The best shape of cluster for the extended Hubbard model on a two-dimensional net with 16-rings and four sites per cell at n = 1

Spin-½ electrons move on an infinite two-dimensional lattice with sites A, B, C and D in each cell. Each cell's bonds, with the far end's cell offset in brackets, are of three types:
  α: A–C, B–D
  β: A–D
  γ: C–C(1,0), B–B(1,1)
Coordination numbers are 2 for A and D, and 3 for B and C.

  H = Σ_bonds [−t T_ij + V q_i q_j] + Σ_sites (U/2) q_i²,

with T_ij = Σ_σ (c†_iσ c_jσ + h.c.) and q_i = n_i − 1. Here t = 1, V = 3 and U = 3. There is n = 1 electron per site, and e is the ground-state energy per site.

Which of these clusters of six sites gives the highest lower bound on e? Sites are named by position, so B10 is site B of cell (1,0).
  (a) A00 B00 D00 B11 B22 B33
  (b) B00 A11 B11 D11 B22 B33
  (c) A00 B00 D00 B11 B22 D22
  (d) A00 B00 D00 B11 D11 B22
  (e) A00 C00 A10 C10 D10 C20
  (f) B00 A11 B11 C11 D11 B22
  (g) A00 B00 C00 D00 C10 B11
  (h) A00 B00 D00 A11 B11 D11
  (i) A00 B00 C00 D00 A10 C10

Bounds are rounded outwards (lower ones down, upper ones up). Gaps come from the printed numbers.

Averaging a ground state over the lattice's symmetries keeps its energy and gives equivalent terms equal means. The equivalent sites are A ~ D and B ~ C. So if a cluster operator h has the same total coefficient, for each type of term, as one cell of H, then 4e = ⟨h⟩, which is at least the lowest level λ of h over all sectors of particle number and Sᶻ. Particle–hole symmetry makes a chemical potential unnecessary. A cluster's means refer to the lowest state of h, or to a mixture if there are several. A cell has two α bonds, one β bond and two γ bonds, so with the sites numbered as listed, equal weights are:
cluster | bonds | shape | weight of a bond (α, β, γ) | of a site (A, B)
(a) | α 23, β 13, γ 24 45 56 | path | 2, 1, 2/3 | 1, 1/2
(b) | α 34, β 24, γ 13 35 56 | tree | 2, 1, 2/3 | 1, 1/2
(c) | α 23 56, β 13, γ 24 45 | path | 1, 1, 1 | 2/3, 2/3
(d) | α 23 45, β 13, γ 24 46 | tree | 1, 1, 1 | 2/3, 2/3
(e) | α 12 34, β 35, γ 24 46 | tree | 1, 1, 1 | 2/3, 2/3
(f) | α 24 35, β 25, γ 13 36 | tree | 1, 1, 1 | 1, 1/2
(g) | α 13 24, β 14, γ 26 35 | path | 1, 1, 1 | 1, 1/2
(h) | α 23 56, β 13 46, γ 25 | path | 1, 1/2, 2 | 1/2, 1
(i) | α 13 24 56, β 14, γ 36 | path | 2/3, 1, 2 | 2/3, 2/3

Upper bounds come from trial states. Uncorrelated sites, filled at random so as to minimize just the on-site terms, have energy 0. A Hartree–Fock state in a doubled cell (densities that differ by up to 1.90 on equivalent sites) gives e ≤ −2.52060. Separate strips holding 9/10 of the bonds, in matrix-product states of bond dimension 50, give e ≤ −1.83247. A gap is the distance from a lower bound to −2.52060, relative to the energy 2.52060 gained over the uncorrelated sites.

N lists the particle numbers in one optimal mixture, with uncertified probabilities.
cluster | equal weights | optimized weights | gap | N | seconds
(a) | −2.71293 | −2.63449 | 4.5% | 5 (0.01), 6 (0.98), 7 (0.01) | 0.3
(b) | −2.65041 | −2.54107 | 0.81% | 5 (0.006), 6 (0.979), 7 (0.006), others (0.009) | 0.6
(c) | −2.71146 | −2.63327 | 4.5% | 5 (0.01), 6 (0.98), 7 (0.01) | 0.3
(d) | −2.62666 | −2.54919 | 1.1% | 4 (0.46), 5 (0.03), 6 (0.02), 7 (0.03), 8 (0.46) | 0.3
(e) | −2.67668 | −2.54063 | 0.79% | 5 (0.014), 6 (0.966), 7 (0.015), others (0.005) | 0.4
(f) | −2.63568 | −2.53008 | 0.38% | 4 (0.464), 5 (0.021), 6 (0.032), 7 (0.020), 8 (0.463) | 0.2
(g) | −2.70527 | −2.68525 | 6.5% | 6 | 0.2
(h) | −2.67612 | −2.66934 | 5.9% | 6 | 0.1
(i) | −2.72605 | −2.66922 | 5.9% | 5 (0.013), 6 (0.972), 7 (0.013), others (0.002) | 0.3

Cluster (f) is best after optimization, while with equal weights (d) is best. Reweighting helps (e) most, by 0.13605.

The weights of (g) round to
  h = −2(T_13 + T_24)/2 − T_14 − 2(T_26 + T_35)/2 + 3(q_1² + q_4²)/2 − 2.78(q_2² + q_3²)/2 + 5.78(q_5² + q_6²)/2 + 6(q_1 q_3 + q_2 q_4)/2 + 3 q_1 q_4 + 6(q_2 q_6 + q_3 q_5)/2.
With 0, 1, 2, … electrons the lowest levels are about 21.00, 12.24, 5.60, −0.56, −6.36, −10.42, −10.741, −10.42, −6.36, −0.56, 5.60, 12.24, 21.00. The proved minimum gives e ≥ −10.74098/4 ≥ −2.68525.

The weights of (e) round to
  h = −0.047 T_12 − 1.953 T_34 − T_35 − 1.001 T_24 − 0.999 T_46 + 0.002 q_1² + 0.265 q_3² + 2.733 q_5² + 2.495 q_2² − 1.805 q_4² + 2.31 q_6² − 0.006 q_1 q_2 + 6.006 q_3 q_4 + 3 q_3 q_5 + 3.275 q_2 q_4 + 2.725 q_4 q_6.
The levels are about 21.00, 9.01, −4.12, −9.78, −10.162, −10.162, −10.163, −10.162, −10.162, −9.78, −4.12, 9.01, 21.00. The proved minimum gives e ≥ −10.16253/4 ≥ −2.54064. A separate certificate, not shown, has less rounded coefficients, and its own minimum over all particle numbers gives −2.54063.

For (f), h is the sum over rows of the coefficient times the average of the operators.
operators | equal share | mean at equal shares (uncertified) | optimized coefficient, rounded
T_ij on α bonds, total −2:
  T_24 | 1/2 | 0.94 | −0.324
  T_35 | 1/2 | 0.39 | −1.676
q_i² on A and D, total 3:
  q_2² | 1/2 | 0.85 | 0.344
  q_5² | 1/2 | 0.93 | 2.656
q_i² on B and C, total 3:
  q_1², q_6² | 1/2 | 0.97 | 5.586
  q_3² | 1/4 | 0.92 | −3.055
  q_4² | 1/4 | 0.89 | 0.469
q_i q_j on α bonds, total 6:
  q_2 q_4 | 1/2 | −0.84 | 0.553
  q_3 q_5 | 1/2 | −0.87 | 5.447
The terms that leave no choice add −T_25 − 2(T_13 + T_36)/2 + 3 q_2 q_5 + 6(q_1 q_3 + q_3 q_6)/2.
The levels are about 21.00, 8.94, −2.91, −6.90, −10.120, −10.120, −10.120, −10.120, −10.120, −6.90, −2.91, 8.94, 21.00. The proved minimum gives e ≥ −10.12030/4 ≥ −2.53008. Equal weights let ⟨T_24⟩ exceed ⟨T_35⟩ by 0.55, and the optimum brings both to about 0.45.

The gap 0.00948 of (f) splits among the terms of H by the difference of their uncertified means:
term | coefficient per site | mean in the bound | in the best trial state | part of the gap
T_ij on α bonds | −0.5 | 0.45059 | 0.42130 | 0.01465
T_ij on β bonds | −0.25 | 0.64312 | 0.61934 | 0.00595
T_ij on γ bonds | −0.5 | 0.36448 | 0.32381 | 0.02034
q_i² on A and D | 0.75 | 0.92169 | 0.92898 | 0.00547
q_i² on B and C | 0.75 | 0.94332 | 0.95054 | 0.00542
q_i q_j on α bonds | 1.5 | −0.88985 | −0.90144 | −0.01739
q_i q_j on β bonds | 0.75 | −0.89442 | −0.90590 | −0.00861
q_i q_j on γ bonds | 1.5 | −0.90328 | −0.91418 | −0.01635

Two shapes can share H, each adding its own λ. Pairing (f) with (a), (b), (c), (d), (e), (g), (h) or (i) gains nothing at this precision.

Result: −2.53008 ≤ e ≤ −2.52060, a gap of 0.38%. The lower bound comes from cluster (f), as worked above.

With U and V tripled, the optimized bounds become (a) −6.87649, (b) −6.84296, (c) −6.87647, (d) −6.84465, (e) −6.84294, (f) −6.84262, (g) −6.88918, (h) −6.88876 and (i) −6.88879, so the lead is unchanged.